Weighted cluster bounds for the Hubbard model with exchange on the three-leg ladder at n = 1

Spin-½ electrons move on an infinite one-dimensional lattice with sites A, B and C in each cell. Each cell's bonds, with the far end's cell offset in brackets, are of three types:
  α (legs): A–A(1), C–C(1)
  β (legs): B–B(1)
  γ (rungs): A–B, B–C
Coordination numbers are 3 for A and C, and 4 for B.

  H = Σ_bonds [−t T_ij + J S_i·S_j] + Σ_sites (U/2) q_i²,

with T_ij = Σ_σ (c†_iσ c_jσ + h.c.), q_i = n_i − 1 and S_i the spin at i. Here t = 1, J = 0.5 and U = 6. There is n = 1 electron per site, and e is the ground-state energy per site. How well do clusters of 2 to 7 sites bound e from below?

Bounds are rounded outwards (lower ones down, upper ones up), and levels are rounded down unless marked “about”. Unless stated otherwise, gaps and percentages come from the printed numbers.

Single bonds. Sharing each site's terms equally among its bonds writes H as a sum of two-site operators h.
  α, 2 per cell (1 = A, 2 = A): h = −T_12 + 0.5 S_1·S_2 + (q_1² + q_2²). With N = 0 to 4 electrons the lowest levels are 2, 0, 0.8125 − 0.0625√1385 ≥ −1.5135, 0 and 2.
  β, 1 per cell (1 = B, 2 = B): h = −T_12 + 0.5 S_1·S_2 + 0.75(q_1² + q_2²). The levels are 1.5, −0.25, 0.5625 − 0.0625√1249 ≥ −1.6464, −0.25 and 1.5.
  γ, 2 per cell (1 = A, 2 = B): h = −T_12 + 0.5 S_1·S_2 + q_1² + 0.75 q_2². The levels are 1.75, 0.875 − 0.125√65 ≥ −0.1328, 0.6875 − 0.0625√1313 ≥ −1.5773, 0.875 − 0.125√65 ≥ −0.1328 and 1.75.
The minima add, so e ≥ [2 × (−1.5135) − 1.6464 + 2 × (−1.5773)]/3 ≥ −2.6094.

Upper bounds come from trial states. Uncorrelated sites, filled at random so as to minimize just the on-site terms, have energy 0. A Hartree–Fock state in a doubled cell (local spins up to 0.44, hardly any net spin) gives e ≤ −0.6797. Matrix-product states of bond dimension 16, 40 and 100 give e ≤ −0.7333, −0.7926 and −0.8080. A gap is the distance from a lower bound to −0.8080, relative to the energy 0.8080 gained over the uncorrelated sites.

Anderson's clusters. Averaging a ground state over the lattice's symmetries keeps its energy and gives equivalent terms equal means. The equivalent sites are A ~ C. So if a cluster operator h has the same total coefficient, for each type of term, as one cell of H, then 3e = ⟨h⟩, which is at least the lowest level λ of h over all sectors of particle number and Sᶻ. Particle–hole symmetry makes a chemical potential unnecessary. A cluster's means refer to the lowest state of h, or to a mixture if there are several. Several clusters (I, II, …) may share h, and then their λ add. In equal sharing, each of them counts once for every symmetric copy that it has per cell. The table gives the lower bound on e when each total is shared equally, and when the shares are optimized. Sites are named by position, so B1 is site B of cell 1.
row | sites | shape | bonds | largest sector | equal weights | optimized | gap | seconds
(a) | A0 B0 A1; A0 B0 B1 | path; path | 1α 1γ; 1β 1γ | 9 | −1.7770 | −1.5981 | 98% | 0.1
(b) | A0 B0 A1 B1 | 4-ring | 1α 1β 2γ | 36 | −1.3891 | −1.3891 | 72% | <0.1
(c) | A0 B0 C0 A1 B1 | 4-ring, one dangling site | 1α 1β 3γ | 100 | −1.5335 | −1.3695 | 69% | 0.2
(d) | A0 B0 A1 B1 A2 | 4-ring, one dangling site | 2α 1β 2γ | 100 | −1.2017 | −1.1053 | 37% | 0.2
(e) | A0 B0 C0 A1 B1 C1 | two 4-rings | 2α 1β 4γ | 400 | −1.3567 | −1.3567 | 68% | <0.1
(f) | A0 A1 B1 A2 B2 A3 | 4-ring, two dangling sites | 3α 1β 2γ | 400 | −1.2328 | −1.0855 | 34% | 0.2
(g) | A0 B0 C0 A1 B1 C1 B2 | two 4-rings, one dangling site | 2α 2β 4γ | 1225 | −1.2554 | −1.2119 | 50% | 0.7
(h) | A0 B0 A1 B1 C1 A2 B2 | two 4-rings, one dangling site | 2α 2β 4γ | 1225 | −1.1526 | −0.9641 | 19% | 1
With equal weights (c), (e), (f) and (g) each lose to some smaller cluster. Optimized, (d) with 5 sites beats every equal-weight row. At equal size, optimized (f) beats (e) despite having fewer bonds.

Number the sites as listed, from 1. Row (a) has bonds α 13, γ 12 in I and β 23, γ 12 in II. Its optimized weights round to
  h on I = −2 T_13 − 1.32 T_12 + S_1·S_3 + 0.69 S_1·S_2 + 5.1 q_1² + 0.98 q_3² − 0.16 q_2².
  h on II = −T_23 − 0.68 T_12 + 0.5 S_2·S_3 + 0.31 S_1·S_2 − 0.08 q_1² + 2.65 q_2² + 0.51 q_3².
With 0, 1, 2, … electrons the lowest levels are about 5.92, −0.23, −3.205, −3.207, −3.205, −0.23, 5.92 on I; 3.08, −0.09, −1.587, −1.587, −1.587, −0.09, 3.08 on II. The proved minima give e ≥ [−3.2069 − 1.5874]/3 = −1.5981.

Row (d) has bonds α 13 35, β 24, γ 12 34. Its optimized weights round to
  h = −1.21 T_13 − 0.79 T_35 − T_24 − 0.7 T_12 − 1.3 T_34 + 0.45 S_1·S_3 + 0.55 S_3·S_5 + 0.5 S_2·S_4 + 0.15 S_1·S_2 + 0.85 S_3·S_4 + 0.56 q_1² + 5.63 q_3² − 0.19 q_5² + 1.85 q_2² + 1.15 q_4².
The levels are about 9.00, 2.66, −0.77, −2.32, −3.313, −3.316, −3.313, −2.32, −0.77, 2.66, 9.00. The proved minimum gives e ≥ −3.3160/3 ≥ −1.1054. A separate certificate, not shown, has less rounded coefficients, and its own minimum over all particle numbers gives −1.1053.

Row (f) has bonds α 12 24 46, β 35, γ 23 45. Its optimized weights round to
  h = −0.85(T_12 + T_46)/2 − 1.15 T_24 − T_35 − 2(T_23 + T_45)/2 + 0.53(S_1·S_2 + S_4·S_6)/2 + 0.47 S_2·S_4 + 0.5 S_3·S_5 + (S_2·S_3 + S_4·S_5)/2 − 0.06(q_1² + q_6²)/2 + 6.06(q_2² + q_4²)/2 + 3(q_3² + q_5²)/2.
The levels are about 9.00, 4.32, 0.41, −1.27, −3.11, −3.15, −3.256, −3.15, −3.11, −1.27, 0.41, 4.32, 9.00. The proved minimum gives e ≥ −3.2565/3 = −1.0855.

Row (h) has bonds α 13 36, β 24 47, γ 12 34 45 67. In its certificate, h is the sum over rows of the coefficient times the average of the operators.
operators | equal share | mean at equal shares (uncertified) | optimized coefficient, rounded
T_ij on γ bonds, total −2:
  T_12, T_67 | 1/2 | 0.72 | −0.41
  T_34 | 1/4 | 0.20 | −1.25
  T_45 | 1/4 | 0.73 | −0.34
q_i² on A and C, total 6:
  q_1², q_6² | 1/2 | 0.18 | 1.37
  q_3² | 1/4 | 0.23 | 4.68
  q_5² | 1/4 | 0.06 | −0.05
q_i² on B, total 3:
  q_2², q_7² | 2/3 | 0.13 | 0.29
  q_4² | 1/3 | 0.19 | 2.71
S_i·S_j on γ bonds, total 1:
  S_1·S_2, S_6·S_7 | 1/2 | −0.32 | −0.14
  S_3·S_4 | 1/4 | −0.11 | 0.83
  S_4·S_5 | 1/4 | −0.33 | 0.31
The terms that leave no choice add −2(T_13 + T_36)/2 − (T_24 + T_47)/2 + (S_1·S_3 + S_3·S_6)/2 + 0.5(S_2·S_4 + S_4·S_7)/2.
The levels are about 9.00, 3.36, −0.41, −1.43, −2.14, −2.65, −2.889, −2.893, −2.889, −2.65, −2.14, −1.43, −0.41, 3.36, 9.00. The proved minimum gives e ≥ −2.8926/3 = −0.9642. A separate certificate with less rounded coefficients gives −0.9641. Equal weights let ⟨T_45⟩ exceed ⟨T_34⟩ by 0.53, and the optimum brings both to about 0.59.

Reweighting (h) gains 0.1885, or 55% of its gap at equal weights. By the unrounded bounds of separate runs, reweighting only q_i² gives 35% of that gain, only S_i·S_j gives 29% and only T_ij gives 16%. Reweighting all but q_i² gives 35%, all but S_i·S_j gives 92% and all but T_ij gives 64%.

The gap 0.1561 of (h) splits among the terms of H by the difference of their uncertified means:
term | coefficient per site | mean in the bound | in the best trial state | part of the gap
T_ij on α bonds | −2/3 | 0.8429 | 0.5887 | 0.169
T_ij on β bonds | −1/3 | 0.7139 | 0.4686 | 0.082
T_ij on γ bonds | −2/3 | 0.5923 | 0.5318 | 0.040
q_i² on A and C | 2 | 0.1568 | 0.1102 | −0.093
q_i² on B | 1 | 0.1593 | 0.1203 | −0.039
S_i·S_j on α bonds | 1/3 | −0.3451 | −0.3126 | 0.011
S_i·S_j on β bonds | 1/6 | −0.2867 | −0.2560 | 0.005
S_i·S_j on γ bonds | 1/3 | −0.2382 | −0.2964 | −0.019

Result: −0.9641 ≤ e ≤ −0.8080, a gap of 19%. The lower bound comes from the separate certificate for row (h). The best mean-field energy found, −0.6797, is too high by 0.1283 to 0.2844.